Zero-point energy of FCO with the exact kinetic energy

In FCO, let ρ₁ and ρ₂ be the vectors from the central C to F and O, in units of 1.332 and 1.166 Å, and θ the angle between them. Put uᵢ = 1/|ρᵢ|, zᵢ = 1 − uᵢ and d = cos θ + 0.611. With the commonest isotopes and the centre of mass removed, in cm⁻¹,

H = −0.5001∇₁² − 0.7752∇₂² − (0.8898∇₁ + 1.017∇₂)² + V₁ + V₂ + (0.5001u₁² + 0.7752u₂²)(42800d² − 16000d³) + W,
V₁ = 223000z₁² − 377000z₁³ + 30000000z₁⁶,
V₂ = 527000z₂² − 391000z₂³ + 3000000z₂⁶,
W = 130000z₁z₂ − 24000z₁u₁d − 29000z₂u₂d.

The potential was fitted to B3LYP/def2-TZVPP gradients near equilibrium, except for the sixth powers, which were added to keep each Vᵢ above most of its quadratic term. The bend had its last coefficient reduced in size, to leave it one minimum. The rounded numbers define H. Bound the lowest of its levels E₀ ≤ E₁ ≤ … with zero angular momentum. All claims are about this model, not about experiment.

Bounds, including any figure marked "at least", are rounded outwards (lower ones down, upper ones up), and the coefficients of inequalities in the safe direction. Gaps and percentages come from the printed bounds.

Three steps lead to a solvable operator below H. The term with the sum of gradients is the central C atom's kinetic energy, which is nonnegative and is dropped. By Sturm's theorem V₁ ≥ 181000z₁² and V₂ ≥ 433000z₂². And completing squares, 130000z₁z₂ ≥ −58300z₁² − 72500z₂², −24000z₁u₁d ≥ −22200z₁² − 13000·0.5001u₁²d² and −29000z₂u₂d ≥ −20900z₂² − 13000·0.7752u₂²d².

At zero angular momentum ψ depends only on the lengths ρᵢ and on c = cos θ, and on ρ₁ρ₂ψ each −∇ᵢ² acts as −∂²/∂ρᵢ² + uᵢ²L², with L² = −∂_c(1 − c²)∂_c. What is left therefore separates, since both bonds see the same angular operator L² + 29800d² − 16000d³. Its lowest levels λ are at least 135.4, 406.19 and 674.41, as found in Legendre polynomials with the potential among high degrees replaced by its minimum.

Each bond is then a Kratzer problem k(−∂²/∂ρ² + λu²) + Dz², with levels D(1 − g/n²) for g = D/k and n = v + ½ + √(g + λ + ¼), v = 0, 1, …. For C–F, k = 0.5001 and D = 181000 − 58300 − 22200 = 100500, so g ≈ 200960 and the lowest has n − √g ≈ 0.651273 and an energy of at least 291.37. For C–O, k = 0.7752 and D = 433000 − 72500 − 20900 = 339600, so g ≈ 438080 and the lowest has n − √g ≈ 0.602466 and an energy of at least 617.39. Adding the two bonds' energies at the same λ, for quanta (v₁, v₂, angular), gives E₀ ≥ 908.76 from (0, 0, 0), E₁ ≥ 1252.55 from (0, 0, 1), E₂ ≥ 1353.7 from (1, 0, 0) and E₃ ≥ 1592.46 from (0, 0, 2) (200 ms).

That bound on E₀ is 871 under the best upper bound below, or 49% of E₀. In the best trial state below (uncertified), the central atom's kinetic energy accounts for 470 of it, the lowered stretching curves for 134 and the cross terms for 189; the other 78 is gained by relaxing the state.

Temple's inequality needs a bound on E₁ above E₀ ≈ 1779.7, and 1252.55 is below it. Call the separable operator H₀. The levels of H₀ + t(H − H₀) rise with t, so a lower bound at one t holds at all larger t, and for H. If at some t a level's Ritz value is under the known bound on the next, Lehmann's method bounds that level and all lower ones from below. Starting from the separable state (3, 0, 1), with 520 functions (30 s):

t | known | Ritz value of the level beneath, at this t | new bounds
0.02 | E₁₆ ≥ 2575.86 | 2538.4 | E₁₅ ≥ 2538.2
0.04 | E₁₅ ≥ 2538.2 | 2488.0 | E₁₄ ≥ 2487.5, E₁₃ ≥ 2478
0.06 | E₁₃ ≥ 2478 | 2424.0 | E₁₂ ≥ 2420.5, E₁₀ ≥ 2403.8
0.08 | E₁₀ ≥ 2403.8 | 2348.1 | E₉ ≥ 2348.1
0.12 | E₉ ≥ 2348.1 | 2325.1 | E₈ ≥ 2324.6
0.16 | E₈ ≥ 2324.6 | 2277.1 | E₇ ≥ 2275.2, E₆ ≥ 2237.1
0.18 | E₆ ≥ 2237.1 | 2186.5 | E₅ ≥ 2186.4
0.24 | E₅ ≥ 2186.4 | 2161.3 | E₄ ≥ 2161
0.32 | E₄ ≥ 2161 | 2127.5 | E₃ ≥ 2126
0.5 | E₃ ≥ 2126 | 2106.4 | E₂ ≥ 2106
0.68 | E₂ ≥ 2106 | 2072.7 | E₁ ≥ 2071.3

Now take ρ₁^416.5 exp(−415ρ₁) ρ₂^540.8 exp(−540ρ₂) (1 − cos θ)^72(1 + cos θ)^18 times a polynomial in ρ₁, ρ₂ and cos θ. All integrals are rational multiples of its norm (4.0 s). The Ritz energy ε is an upper bound, and with E₁ ≥ 2071.3 and the variance σ², Temple's lower bound is ε − σ²/(2071.3 − ε), provided that the denominator is positive.

degree | functions | ε | σ² | Temple's bound | gap/E₀
0 | 1 | 1899 | 251000 | 442 | 82%
2 | 10 | 1796 | 52580 | 1604 | 11%
4 | 35 | 1782 | 9707 | 1748 | 1.9%
6 | 84 | 1780.0 | 1477 | 1774.8 | 0.29%
8 | 165 | 1779.74 | 216.3 | 1778.99 | 0.042%
10 | 286 | 1779.72 | 35.70 | 1779.59 | 0.0073%

So 1779.59 ≤ E₀ ≤ 1779.72 for FCO. The harmonic frequencies of this H are 1915.2, 1033.9 and 630.6, and half their sum, 1789.85, is too high by at least 10. The best state has ⟨z₁⟩ = 0.00513, ⟨z₂⟩ = 0.00263 and ⟨d⟩ = 0.00093, uncertified.

Gaps and ratios use the printed bounds unless stated. Intermediate decimals and uncertified values are each rounded from full precision, but the half sum and the gain from relaxing use the printed ones. The final lower bound is the row of degree 10.